16 + 10 unequal charges on the sphere S⁴ with the inverse-cube repulsion 1/r³

26 classical particles lie on the unit sphere in ℝ⁵: 16 of kind A with charge q = 1 and 10 of kind B with charge q = 2. A pair at chord distance r has the energy qq′ times 1/r³. Enclose the lowest total energy E₀.

Bounds are rounded outwards (lower ones down, upper ones up). Unless stated otherwise, gaps come from the printed bounds.

With t = x·y = 1 − r²/2, two unit charges have f(t) = 1/(2 − 2t)^(3/2). The zonal polynomials of S⁴ are P₁ = t, P₂ = (5t² − 1)/4, P₃ = (7t³ − 3t)/4, P₄ = (21t⁴ − 14t² + 1)/8, … By the addition theorem, Σ_ij z_i z_j P_k(t_ij) ≥ 0 for any weights z.

First take z = q. Then any h = Σ c_k P_k ≤ f with c₁, c₂, … ≥ 0 gives E₀ ≥ [1296c₀ − 56h(1)]/2, as Σq = 36 and Σq² = 56. That is the Delsarte–Yudin problem for M = 162/7 ≈ 23.143 equal particles. If their low multipoles vanished, a particle's partners would have Σ t^j = M⟨t^j⟩ − 1, with the uniform average ⟨t^j⟩, that is −1, 3.6286, −1, 0.9837, −1, … The best h of degree m touches f at the nodes t of their Gauss or Radau rule, with weights w, and proves 28 Σ w f. The table uses the unrounded t and w.
m | t (w) | f(t) | lower bound
1 | −0.045 (22.14) | 0.3309 | 205.1
2 | −1 (3.34), 0.124 (18.8) | 0.1250, 0.4315 | 238.8
3 | −0.525 (9.13), 0.292 (13.01) | 0.1877, 0.5934 | 264.14
4 | −1 (0.45), −0.460 (9.47), 0.311 (12.23) | 0.1250, 0.2005, 0.6178 | 266.24

A single h touches f at the same t for all pairs, whatever their charges. Instead give pairs of the kinds a and b their own h_ab = c_ab + Σ G_k[a, b] P_k ≤ f. If the matrices G_k are positive semidefinite, each multipole term T_k = ½ Σ_ij q_i q_j G_k[a_i, a_j] P_k(t_ij) is nonnegative, and E is a constant plus Σ_pairs qq′(f − h_ab) + Σ T_k. A certificate of degree 4, checked in interval arithmetic, is
h_AA = 0.56613 + 1.0461 P₁ + 1.0829 P₂ + 0.7738 P₃ + 0.2958 P₄
h_AB = 0.54341 + 0.9325 P₁ + 0.8844 P₂ + 0.5416 P₃ + 0.1684 P₄
h_BB = 0.51799 + 0.8321 P₁ + 0.7223 P₂ + 0.3791 P₃ + 0.0959 P₄
The G_k pass an exact positivity test, with determinants 0.00090, 1.5×10⁻⁵, 1.7×10⁻⁵, 8.7×10⁻⁶. The constant is qq′c_ab for each pair, less ½q² Σ_k G_k[a, a] for each particle:
E₀ ≥ 120 × 0.56613 + 320 × 0.54341 + 180 × 0.51799 − 8 × 3.1986 − 20 × 2.0294 = 268.8882.

Semidefinite programs give the best certificates. The middle columns are the dual optimum's nearest shell with at least 0.05 partners, as t (partners), and are uncertified.
degree | A around A | A around B | B around B | lower bound | seconds
1 | −0.014 (15) | −0.042 (16) | −0.071 (9) | 205.3 | 0.07
2 | 0.175 (11.92) | 0.129 (14.17) | 0.081 (7.4) | 239.2 | 0.1
4 | 0.437 (6.26) | 0.323 (9.25) | 0.206 (5.5) | 268.89 | 0.2
5 | 0.428 (6.68) | 0.326 (8.83) | 0.214 (5.61) | 268.95 | 0.2
9 | 0.426 (7.49) | 0.328 (7.92) | 0.215 (6.21) | 268.97 | 0.3
16 | 0.426 (7.49) | 0.328 (7.92) | 0.215 (6.21) | 268.97 | 0.5

The best of 800 numerical descents has its nearest pairs in these ranges (up to four in a row).
pairs | t (partners) | energy of all such pairs
A around A | 0.57 (0.13), 0.48 to 0.32 (6.5), 0.03 to −0.06 (0.75), −0.17 (0.5) | 57.822
A around B | 0.41 to 0.25 (8), 0.05 (0.2), −0.14 to −0.21 (0.8), −0.27 to −0.66 (7) | 142.964
B around B | 0.28 to 0.11 (5.8), −0.6 to −0.71 (3.2) | 69.405
So 268.97 ≤ E₀ ≤ 270.20. Relative to the upper bound, the gap is 1.5% with a single h of degree 4, and with matrices 24% at degree 1, 11% at 2, 0.48% at 4, 0.46% at 5, 0.46% at 9 and 0.46% at 16.

From unrounded values, the last gap comes from f − h on AB pairs (35%), f − h on AA pairs (23%), T₄ (15%), T₇ (7%) and other terms, each no larger (20% in all). In the degree-16 certificate, the top eigenvectors of G₁, G₂, …, times the charges, weight a B 1.78, 1.61, 1.37, 1.01, −0.11 times as much as an A, against the charge ratio 2.